Consistent marginals for a spin-½ chain of period two with YIY, YYX, YY and ZX terms

Each cell n ∈ ℤ has two spins ½, with Pauli matrices (Xₙ, Yₙ, Zₙ) and (X′ₙ, Y′ₙ, Z′ₙ), and

H = Σₙ [−Y′ₙY′ₙ₊₁ + 0.5 (Y′ₙYₙ₊₁X′ₙ₊₁ + ZₙX′ₙ) − 0.5 Y′ₙYₙ₊₁].

Bound the ground-state energy per cell, e, by requiring a cluster's density matrix to look translation invariant.

Gaps and percentages come from the printed, rounded numbers, unless stated otherwise.

On the consecutive sites 1′, 2, 2′, sharing each term equally among its copies gives

K = −Y′₁Y′₂ + (1/2) (Y′₁Y₂X′₂ + Z₂X′₂) − (1/2) Y′₁Y₂,

whose translates add up to H. The lowest of the 8 levels of K is −1.69353. The lowest is a root of 16λ⁴ − 56λ² + 29. So e ≥ −1.69353 (bounds are verified and rounded outwards). Averaged over translations, the true state has the same reduced density matrix (marginal) on sites 1′ and on 2′, and minimizing ⟨K⟩ under that condition raises the bound to −1.68615. To see what matters, each row below requires one more operator to have the same mean on all its copies in the cluster. Each was picked for its gain and simplicity, from up to 13 tried at that step.

operator | copies' means in the previous optimal density matrix | e ≥ | part of the full gain so far
X′ₙ | 0.00, −0.45 | −1.68615 | 100%

The multipliers of these conditions add terms that cancel between translates. Rounded, they give the certificate

K′ = −Y′₁Y′₂ + 0.5 Y′₁Y₂X′₂ − 0.5 Y′₁Y₂ + 0.5 Z₂X′₂ + 0.1 X′₁ − 0.1 X′₂.

The lowest of the 8 levels of K′ is −1.68619. The lowest is a root of 400λ⁴ − 1496λ² − 80λ + 885. So e ≥ −1.68619. The last row's −1.68615 uses the multipliers before rounding, in a separate certificate.

On sites 1…2′, equal shares give −1.69353, and equal marginals on 1, 1′ and on 2, 2′ give −1.6300.

operator | copies' means in the previous optimal density matrix | e ≥ | part of the full gain so far | lost if only this row is dropped (from unrounded values)
X′ₙ | 0.00, −0.45 | −1.68615 | 12% | over 99.9%
Zₙ | 1.00, 0.06 | −1.6314 | 98% | 88%
ZₙX′ₙ | −0.240, −0.310 | −1.6300 | 100% | 2%

Rounded, the multipliers of these conditions give

K″ = −Y′₁Y′₂ + 0.5 Y′₁Y₂X′₂ − 0.5 Y′₁Y₂ + 0.34 Z₁X′₁ + 0.16 Z₂X′₂ + 0.29 X′₁ − 0.29 X′₂ + 0.09 Z₁ − 0.09 Z₂.

The lowest of the 16 levels of K″ is −1.6312. So e ≥ −1.6312. The last row's −1.6300 uses the multipliers before rounding, in a separate certificate.

Matrix-product states of bond dimension χ give e ≤ −1.556 (χ = 2) and −1.5900 (χ = 4 to 32). The best product state found has −1.5567, so the correlation energy is about 0.0333. The table's three lower bounds impose no condition, equal means for the terms of H, and equal marginals. The gap from the third to −1.5900 is given relative to the correlation energy.

best cluster tried of each length | states | no condition | terms of H | marginals | gap | time
1′, 2, 2′ | 8 | −1.69353 | −1.69353 | −1.68615 | 289% | 0.02 s
1…2′ | 16 | −1.69353 | −1.69353 | −1.6300 | 120% | 0.02 s
1…3 | 32 | −1.643 | −1.630 | −1.5972 | 22% | 0.03 s
1…3′ | 64 | −1.636 | −1.606 | −1.5965 | 20% | 0.06 s
1…4 | 128 | −1.618 | −1.5995 | −1.5914 | 4.2% | 0.4 s
1…4′ | 256 | −1.620 | −1.5939 | −1.5914 | 4.2% | 5 s

Hence −1.5914 ≤ e ≤ −1.5900. The lower bound comes from the marginals on sites 1…4′, by a separate certificate that is not printed. On sites 1…4′, operators outside H close 64% of the gap left at −1.5939.

uncertified mean | optimum on 3 spins | on 8 | trial state
Y′ₙY′ₙ₊₁ | 0.870 | 0.933 | 0.936
Y′ₙYₙ₊₁X′ₙ₊₁ | −0.348 | −0.187 | −0.187
Y′ₙYₙ₊₁ | 0.935 | 0.952 | 0.954
ZₙX′ₙ | −0.348 | −0.177 | −0.167
X′ₙ | −0.348 | −0.191 | −0.190

The optimum has entropy under 0.01 bits on sites 1′, 2, 2′ but 0.91 on 1′, a drop that no translation-invariant state can have. On 1…4′ the drop is 0.98 bits.

With coefficient g on O = ZₙX′ₙ, equal marginals within sites 1…4 and freshly optimized trial states with χ ≤ 16 give:

g | e ≥ | e ≤ | product state | gap | ⟨O⟩ at the optimum | in the trial state
0.25 | −1.558986 | −1.558897 | −1.550029 | 1.0% | −0.084 | −0.083
0.5 | −1.5914 | −1.5900 | −1.5567 | 4.2% | −0.178 | −0.167
0.75 | −1.6492 | −1.6427 | −1.5712 | 9.1% | −0.287 | −0.256
1 | −1.737 | −1.718 | −1.600 | 16% | −0.410 | −0.352
1.5 | −2.003 | −1.954 | −1.746 | 24% | −0.644 | −0.643